Barta bounds for the 3dδ level of FO¹⁶⁺ at R = 0.4

An electron in ℝ³ has H = −½Δ − 9/r_A − 8/r_B in atomic units, with A and B fixed 0.4 apart. With ξ = (r_A+r_B)/0.4 and η = (r_B−r_A)/0.4, 3dδ is ρ²e^(2iφ)f(ξ)g(η), in cylindrical ρ and φ, where f has no node and g has no node. We enclose its energy E without any integral.

Bounds are rounded outwards (lower ones down, upper ones up). Gaps come from the printed bounds.

The atomic ψ = ρ²e^(2iφ)exp(−3r_A) has Hψ/ψ = −9/2 − 8/r_B, which has no floor. With both cusps, ρ²e^(2iφ)exp(−3r_A − (8/3)r_B) has Hψ/ψ = −145/18 − 8cos θ, where AB subtends θ at the electron, so −289/18 ≤ E ≤ −1/18.

For E = −(25/2)p², 2r_Ar_B(H−E) acts on fg as the sum of
X = −(ξ²−1)∂² − 6ξ∂ + p²(ξ²−1) − 6.8ξ and Y = −(1−η²)∂² + 6η∂ + p²(1−η²) − 0.4η.
X's lowest eigenvalue α and Y's lowest β grow with p and cancel at 3dδ, so α + β ≥ 0 at some p proves E ≥ −(25/2)p². By Barta's inequality they lie within the ranges of Xf/f and Yg/g for positive trial functions.

From below, take p = 1.077, t = (ξ−1)/(ξ+1) in [0,1), and f = (ξ+1)^(0.16) e^(−1.077ξ)h(t). Then Xf/f has the term (2.154×3.16 − 6.8)ξ ≥ 0.00664, and the rest is −0.8246 − 0.3456t − [t(1−t)²h″ + (3 − 5.988t − 1.32t²)h′]/h. Put h = exp(∫v dt) with v = 0.05. That makes the rest
−0.9746 − 0.0487t + 0.071t² − 0.0025t³,
whose turning and end values are −0.9746 at t = 0, −0.9831 at 0.35 and −0.9548 at 1. Adding the ξ term's 0.00664, α ≥ −0.977.
Put g = exp(∫v dη) with v = 0.07 + 0.17η. Then Yg/g = 1.1599 − 0.4η − 1.1599η² − (1−η²)(0.1749 + 0.0238η + 0.0289η²) + 6η(0.07 + 0.17η)
= 0.9850 − 0.0038η + 0.0061η² + 0.0238η³ + 0.0289η⁴,
whose turning and end values are 1.0000 at η = −1, 0.9847 at 0.15 and 1.0400 at 1. So β ≥ 0.984, α + β ≥ 0.007, and E ≥ −(25/2)(1.077)² ≥ −14.500. Here and below, coefficients are shown rounded, but each step and value uses the exact ones.

From above, take p = 1.07, and f = (ξ+1)^(0.17) e^(−1.07ξ)h(t). Then Xf/f has the term (2.14×3.17 − 6.8)ξ ≤ −0.0162, and the rest is −0.8738 − 0.3689t − [t(1−t)²h″ + (3 − 5.94t − 1.34t²)h′]/h. Put h = exp(∫v dt) with v = 0.05. That makes the rest
−1.0238 − 0.0744t + 0.072t² − 0.0025t³,
whose turning and end values are −1.0238 at t = 0, −1.0434 at 0.53 and −1.0287 at 1. Adding the ξ term's −0.0162, α ≤ −1.040.
Put g = exp(∫v dη) with v = 0.07 + 0.16η. Then Yg/g = 1.1449 − 0.4η − 1.1449η² − (1−η²)(0.1649 + 0.0224η + 0.0256η²) + 6η(0.07 + 0.16η)
= 0.98 − 0.0024η − 0.0456η² + 0.0224η³ + 0.0256η⁴,
whose turning and end values are 0.9400 at η = −1, 0.9800 at −0.03, 0.9698 at 0.69 and 0.9800 at 1. So β ≤ 0.981, α + β ≤ −0.059, and E ≤ −(25/2)(1.07)² ≤ −14.31.

At p = 1.077, α's floor −0.977 becomes −1.17 without the coefficient 0.05. At p = 1.077, β's floor 0.984 becomes 0.62 without the coefficient 0.07 and −0.02 without the coefficient 0.17. Without (ξ+1)^(0.16), Xf/f would fall like −0.338ξ and give no bound.

Tuning p and the polynomials in the two exponents, of the listed degrees in t and η, gives these bounds on E. It starts from a fit to the finite-difference results below. The slack is how far the floors lie under α and β at the true p.
degrees | lower | upper | gap/(−E) | slack under α, β | time
0, 0 | −16.9 | −13.8 | 21% | 0.2, 1 | 4 ms
0, 1 | −16.1 | −13.9 | 15% | 0.2, 1 | 30 ms
1, 2 | −14.469 | −14.437 | 0.22% | 0.001, 0.002 | 70 ms
1, 3 | −14.468 | −14.440 | 0.19% | 0.001, 0.0008 | 80 ms
2, 4 | −14.46474 | −14.46452 | 0.0015% | 5×10⁻⁵, 4×10⁻⁵ | 80 ms
3, 6 | −14.4646125 | −14.4646091 | 2.4×10⁻⁵% | <10⁻⁶, <10⁻⁶ | 0.1 s

Finite differences, uncertified, give E ≈ −14.4646 and α = −β ≈ −0.9851. At degree 2, the best Yg/g touches its floor at −0.67 (weight 0.24) and 0.24 (weight 0.76), the weights being the Lagrange multipliers of the search for the highest floor. As a distribution these have ⟨η⟩ = 0.02 and ⟨η²⟩ = 0.15, against the true 0.02 and 0.15.